Free energy of a mixed-spin Heisenberg cluster of seven sites

Quantum spins a, b, c, d, f, g of size 1 and e of size 3/2 have H = ΣJ S·S′ = −(a·b + a·f + b·c + b·f + c·d) + c·e + d·e + e·f + e·g. With ħ and Boltzmann's constant 1, bound F = −T ln Z at T = 3.

Bounds are rounded outwards (lower ones down, upper ones up), and the gaps between them come from the printed numbers.

There are 3⁶ × 4 = 2916 states. With X = S(S + 1) = 2 and 15/4, the means mₙ of Hⁿ over them are m₁ = 0, m₂ = ΣJ²XX′/3 = (5×2² + 4×2×(15/4))/3 = 50/3 and, with two triangles, abf and cde, m₃ = (2/3)ΣΠ(JX) − ΣJ³XX′/6 = (2/3)(−8 − 15) − 10/6 = −17. Exact integer traces give the next ones as 4559/6, −256975/108, 3876289/72, −132500851/432.

Adding angular momenta, −b·(a + f) ≥ −2, −a·f ≥ −1, −c·(b + d) ≥ −2 and e·(c + d + f + g) ≥ −15/2, so H ≥ −25/2. Likewise −(a·b + a·f + b·f) ≤ 3, −c·(b + d) ≤ 3 and e·(c + d + f + g) ≤ 6, so H ≤ 12.

Z/2916 is the mean over the spectrum of φ(x) = exp(−(1/3)x), whose derivatives alternate in sign. A Gauss, Radau or Lobatto rule replaces the spectrum by a few weighted nodes with the same first K moments. It fixes none, one or both of those two ends as nodes, and the others are the roots of an orthogonal polynomial. By Hermite's remainder it overestimates Z if it has a node at −25/2, and otherwise underestimates it.
K = 2: Radau gives (8/83) φ(−25/2) + (75/83) φ(4/3) ≈ 6.2169 + 0.5794, so F ≥ −29.684.
   Radau gives (216/241) φ(−25/18) + (25/241) φ(12) ≈ 1.424 + 0.002, so F ≤ −24.998.
K = 3: Lobatto gives 0.05667 φ(−25/2) + 0.8891 φ(13/200) + 0.05422 φ(12) ≈ 3.655 + 0.870 + 0.001, so F ≥ −28.464.
   Gauss, from the roots of 150x² + 153x − 2500, gives 0.4380 φ(−4.624) + 0.5620 φ(3.604) ≈ 2.046 + 0.169, so F ≤ −26.319.
K = 4: Radau, from the roots of 19025x² − 32875x − 247376, gives 0.0222266 φ(−25/2) + 0.56534 φ(−2.8440) + 0.412436 φ(4.5720) ≈ 1.434 + 1.459 + 0.090, so F ≥ −27.213.
   Radau, from the roots of 10468x² + 35772x − 139613, gives 0.3113867 φ(−5.740578) + 0.6692 φ(2.323) + 0.01940 φ(12) ≈ 2.1102 + 0.3085 + 0.0004, so F ≤ −26.584.
K = 5: Lobatto, from the roots of x² + 0.3799x − 13.14, gives 0.0156324 φ(−25/2) + 0.451386 φ(−3.8198) + 0.522909 φ(3.4399) + 0.0100729 φ(12) ≈ 1.008 + 1.613 + 0.166 + 0.0002, so F ≥ −27.010.
   Gauss, from the roots of x³ + 2.84267x² − 42.6905x − 30.3779, gives 0.13321 φ(−7.8105) + 0.6088 φ(−0.6877) + 0.2580 φ(5.656) ≈ 1.7998 + 0.7656 + 0.0392, so F ≤ −26.805.
K = 6: Radau, from the roots of x³ − 1.269332x² − 35.58497x + 23.08920, gives 0.008949 φ(−25/2) + 0.243184 φ(−5.69331) + 0.56888 φ(0.64159) + 0.1790 φ(6.321) ≈ 0.5772 + 1.6223 + 0.4593 + 0.0218, so F ≥ −26.893.
   Radau, from the roots of x³ + 5.696x² − 32.94x − 68.44, gives 0.09064 φ(−8.601) + 0.54524 φ(−1.7205) + 0.3596 φ(4.625) + 0.004558 φ(12) ≈ 1.5938 + 0.9675 + 0.0770 + 0.0001, so F ≤ −26.844.

Twenty traces took 8 s. Gaps are relative to −T ln 2916 − F, which is 2.94 at the last row's midpoint, and K = 11 is skipped.
K | F ≥ | F ≤ | gap
6 | −26.893 | −26.844 | 1.7%
7 | −26.879 | −26.866 | 0.44%
8 | −26.8721 | −26.8697 | 0.082%
9 | −26.87144 | −26.87102 | 0.014%
10 | −26.871216 | −26.871147 | 0.0023%
12 | −26.8711925 | −26.8711910 | 5.1×10⁻⁵%
For the lower bound at K = 6, the bond-by-bond floor −15 gives −26.916, and the floor −12.33 from a certified diagonalization gives −26.891.

The susceptibility has χT = tr M²e^(−H/T)/Z, with M = ΣSᶻ. The same rules bound that trace, on the spectrum weighted by M², and it is divided by the opposite bound on Z. The mean of M² over all states is ΣX/3 = 21/4, that of M²H is (2/9)ΣJXX′ = 20/9, and higher powers of H give 1643/18, −4219/108, 2836573/648, −1790285/144. With K = 12:
T | F ≥ | F ≤ | χT ≥ | χT ≤
12 | −96.448 | −96.447 | 5.084 | 5.085
6 | −49.319 | −49.318 | 4.981 | 4.982
3 | −26.872 | −26.871 | 5.064 | 5.065
3/2 | −17.461 | −17.459 | 6.026 | 6.035
3/4 | −14.32 | −14.25 | 6.93 | 7.96